Barta's bound for the XXZ model on a trivalent cage of 2 triangles, 3 quadrilaterals and 6 hexagons

For 18 spins 1/2, H = Σ (−SᵢˣSⱼˣ − SᵢʸSⱼʸ + 2 SᵢᶻSⱼᶻ) over 27 bonds: the path 1–2–…–18, 1–3, 1–9, 2–17, 4–7, 5–16, 6–13, 8–11, 10–18, 12–14, 15–18. Bound the lowest energy E with total Sᶻ = 0, and the step from E to the lowest energy with Sᶻ = 1.

Bounds are rounded outwards (lower ones down, upper ones up) unless marked “about”, and the stars' minima are rounded down. Errors and the step's range come from the printed bounds.

Every exchange element is −1/2, though the graph has odd loops, so E ≥ min Hψ/ψ for any ψ > 0 on the 48,620 configurations with 9 spins down. If a counts antiparallel bonds, ψ = 1 has Hψ/ψ = 13.5 − 1.5a. As a is at most 23 and averages 27×2×9×9/(18×17) = 243/17, −21 ≤ E ≤ −7.941.

Take ψ = tᵃ with t = 1.47. Exchanging an antiparallel bond's spins adds −½t^(the change in a) to the diagonal energy. The worst configuration at each a:
a | configurations | down spins of the worst | Hψ/ψ
23 | 48 | {1,2,4,6,8,10,12,15,16} | −9.5 − ½(4 + 8t⁻² + 11t⁻⁴) ≥ −14.529
21 | 360 | {1,3,4,6,8,10,12,15,16} | −7.5 − ½(2t² + 3 + 8t⁻² + 8t⁻⁴) ≥ −13.869
19 | 2604 | {1,2,5,6,8,10,12,15,16} | −5.5 − ½(t⁴ + t² + 7 + 5t⁻² + 5t⁻⁴) ≥ −14.108
17 | 8832 | {1,3,5,7,9,11,14,15,16} | −3.5 − ½(2t⁴ + 2t² + 4 + 6t⁻² + 3t⁻⁴) ≥ −14.040
15 | 15,048 | {1,2,5,6,8,11,12,15,16} | −1.5 − ½(2t⁴ + 2t² + 11) ≥ −13.831
13 | 13,284 | {1,3,4,5,10,11,12,15,16} | 0.5 − ½(4t⁴ + 2t² + 7) ≥ −14.500
11 | 6408 | {2,3,4,7,8,11,12,14,15} | 2.5 − ½(4t⁴ + 6t² + 1) ≥ −13.822
9 | 1784 | {1,2,3,4,7,8,9,14,15} | 4.5 − ½(5t⁴ + 4t²) ≥ −11.496
7 | 240 | {1…6,12,13,14} | 6.5 − ½(5t⁴ + 2t²) ≥ −7.335
5 | 12 | {1…9} | 8.5 − ½(5t⁴) ≥ −3.174
So E ≥ −14.529. Raising t worsens the row a = 13, and lowering it a = 23. Numerically, those values of a hold 0.18% and 40% of the true state's weight.

For comparison, a star of d bonds with Sᶻ = m has its lowest level at −Δ/4 − ½√((d+1)²/4 + (Δ² − 1)m²) if |m| ≤ (d − 1)/2, where Δ = 2 is the zz coupling. Its polarized states, at Δd/4, lie higher. H is half the sum of the stars of 3 bonds around every site, with the minima −0.5 − ½√(2² + 3×1²), so E ≥ ½(−18×1.823) = −16.407.

The eigenvector certifies −13.20428 ≤ E ≤ −13.20427. Barta's and Rayleigh's bounds, each optimized, with parameters counted after symmetry and errors relative to that upper end:
  tᵃ (1 parameter, 0.1 s): −14.525 (10%) and −12.941 (2.0%)
  a factor per bond (4 parameters, 0.2 s): −14.422 (9.2%) and −12.946 (2.0%)
  + pairs at distance 2 (9 parameters, 0.2 s): −14.108 (6.8%) and −13.013 (1.4%)
  + all pairs (17 parameters, 0.3 s): −13.869 (5.0%) and −13.080 (0.94%)
Rayleigh's best t is about 1.736, and at its unrounded value Barta's bound is about −25.2.

With 8 spins down, such functions give [−13.717, −12.838]. So by them alone the step lies between −13.717 + 13.08 = −0.637 and −12.838 + 13.869 = 1.031, which doesn't even show its sign. That sector's eigenvector certifies [−13.01371, −13.01370], and the two eigenvectors narrow the difference to [0.19056, 0.19058].